Stacking of close-packed layers, with J₁, J₂, J₄ and K

An infinite stack of close-packed layers has each layer in position A, B or C, unlike the one below. Let σᵢ = +1 if the step to layer i is A→B, B→C or C→A, and −1 otherwise. The energy is the sum over i of w = −J₁σᵢ₋₁σᵢ − J₂σᵢ₋₂σᵢ − J₄σᵢ₋₄σᵢ − Kσᵢ₋₃σᵢ₋₂σᵢ₋₁σᵢ. Bound the least energy per layer, E₀, over all sequences, for (J₁, J₂, J₄, K) = (−4, −1, −1, −1), (−4, −3, −1, 2) and (4, −2, 4, −1).

Call a layer h if its two neighbours have the same position, and c otherwise. Then σ changes sign exactly at the h layers, so the letters fix every term. A sequence is a walk v → v′ on 8 states, the last three symbols, and w(x) is the cost of appending x. For any function u, u(v′) − u(v) telescopes, so E₀ ≥ min [w + u(v′) − u(v)] over all steps. Any cycle's mean cost is an upper bound, and the best u reaches the minimum mean cycle.

For (−4, −1, −1, −1), no step is cheaper than appending h to ccc, so E₀ ≥ −4 − 1 − 1 − 1 = −7. Howard's policy iteration chooses one step p from each state, at first the cheapest. It keeps the best cycle, reroutes the states that miss it, and solves u(v) = w − (cycle mean) + u(v′) along p. The next round takes the steps of least w + u(v′). The table gives each round's p, after rerouting, and its u.

v | w(c) | w(h) | p₁ | u₁ | p₂ | u₂ | p₃ | u₃
ccc | 7 | −7 | h | −10 | h | −16/3 | h | −4
cch | 3 | −3 | h | −4 | h | −2/3 | h | 0
chc | 3 | −3 | h | −8 | h | −10/3 | h | −2
chh | 3 | −3 | h | −2 | c | 0 | h | 0
hcc | 5 | −5 | h | −8 | h | −10/3 | h | −2
hch | 5 | −5 | h | −6 | h | −8/3 | h | −2
hhc | 5 | −5 | h | −10 | h | −16/3 | h | −4
hhh | 1 | −1 | h | 0 | c | −2 | c | 0

Gaps are relative to the full range of the energy per layer, from the minimum to the maximum mean cycle, 10.
Round 1: repeating (h) = 2H gives E₀ ≤ −1. The worst step, hhh → hhc, gives E₀ ≥ 1 − 10 = −9, a gap of 80%.
Round 2: repeating (chh) = 9R gives E₀ ≤ −7/3. The worst step, chh → hhh, gives E₀ ≥ −3 − 2 = −5, a gap of 27%.
Round 3: repeating (hchh) = 8H gives E₀ ≤ −3. Take u = u₃. Then no excess Δ = w + u(v′) − u(v) + 3 is negative:

v | u | Δ(c) | Δ(h)
ccc | −4 | 10 | 0
cch | 0 | 4 | 0
chc | −2 | 6 | 0
chh | 0 | 2 | 0
hcc | −2 | 6 | 0
hch | −2 | 8 | 0
hhc | −4 | 10 | 0
hhh | 0 | 0 | 2

Δ vanishes along hhh → hhc → hch → chh → hhh, which repeats (chhh), the polytype 8H with layers ABCBCBAB, so E₀ = (J₁ + 2J₄)/2 = −3. No other cycle ties. A cheapest fault, …(chhh) h (chhh)…, pays 2 on hhh → hhh. Now vary J₂ alone. As E₀ is concave, certificates at the crossings and limits (not shown) prove the whole table.

a ground state | E₀ | range
(ch) = 4H | 2 + J₂ | J₂ ≤ −6
(chh) = 9R | (J₂ − 6)/3 | −6 ≤ J₂ ≤ −3
(chhh) = 8H | −3 | −3 ≤ J₂ ≤ 1
(h) = 2H | −2 − J₂ | J₂ ≥ 1

For (−4, −3, −1, 2), no step is cheaper than appending h to hhc, so E₀ ≥ −4 − 3 − 1 − 2 = −10.

v | w(c) | w(h) | p₁ | u₁
ccc | 6 | −6 | h | 0
cch | −2 | 2 | c | 2
chc | 8 | −8 | h | 0
chh | 4 | −4 | h | 4
hcc | 4 | −4 | h | 2
hch | 0 | 0 | c | 4
hhc | 10 | −10 | h | −2
hhh | 2 | −2 | c | 4

Round 1: repeating (hc) = 4H gives E₀ ≤ −4. Take u = u₁. Then no excess Δ = w + u(v′) − u(v) + 4 is negative:

v | u | Δ(c) | Δ(h)
ccc | 0 | 10 | 0
cch | 2 | 0 | 8
chc | 0 | 14 | 0
chh | 4 | 2 | 0
hcc | 2 | 6 | 0
hch | 4 | 0 | 4
hhc | −2 | 18 | 0
hhh | 4 | 0 | 2

Δ vanishes along hch → chc → hch, which repeats (ch), the polytype 4H with layers ABCB, so E₀ = J₂ − J₄ − K = −4. No other cycle ties. A cheapest fault, …(ch) hhch (ch)…, pays 4 on hch → chh. Now vary K alone.

a ground state | E₀ | range
(cchh) = 12R | 1 + K | K ≤ −11/2
(chh) = 9R | (K − 8)/3 | −11/2 ≤ K ≤ −1
(chhh) = 8H | −3 | −1 ≤ K ≤ 1
(ch) = 4H | −2 − K | K ≥ 1

For (4, −2, 4, −1), no step is cheaper than appending c to chh, so E₀ ≥ −4 − 2 − 4 − 1 = −11.

v | w(c) | w(h) | p₁ | u₁
ccc | −5 | 5 | c | 0
cch | −1 | 1 | h | 6
chc | 1 | −1 | c | 14
chh | −11 | 11 | c | 0
hcc | 3 | −3 | c | 8
hch | −9 | 9 | c | 10
hhc | −7 | 7 | c | 6
hhh | −3 | 3 | c | 8

Round 1: repeating (c) = 3C gives E₀ ≤ −5. Take u = u₁. Then no excess Δ = w + u(v′) − u(v) + 5 is negative:

v | u | Δ(c) | Δ(h)
ccc | 0 | 0 | 16
cch | 6 | 12 | 0
chc | 14 | 0 | 0
chh | 0 | 0 | 24
hcc | 8 | 0 | 0
hch | 10 | 0 | 4
hhc | 6 | 0 | 16
hhh | 8 | 0 | 8

Δ vanishes along ccc → ccc, which repeats (c), the polytype 3C with layers ABC, so E₀ = −J₁ − J₂ − J₄ − K = −5. The only other such cycles, (ch) = 4H and (cchh) = 12R, share no state with it or each other, so there is no residual entropy. Now vary J₄ alone.

a ground state | E₀ | range
(ccch) = 8H | J₄ − 2 | J₄ ≤ −1/2
(cch) = 6H | (J₄ − 7)/3 | −1/2 ≤ J₄ ≤ 1
(c) = 3C | −1 − J₄ | J₄ ≥ 1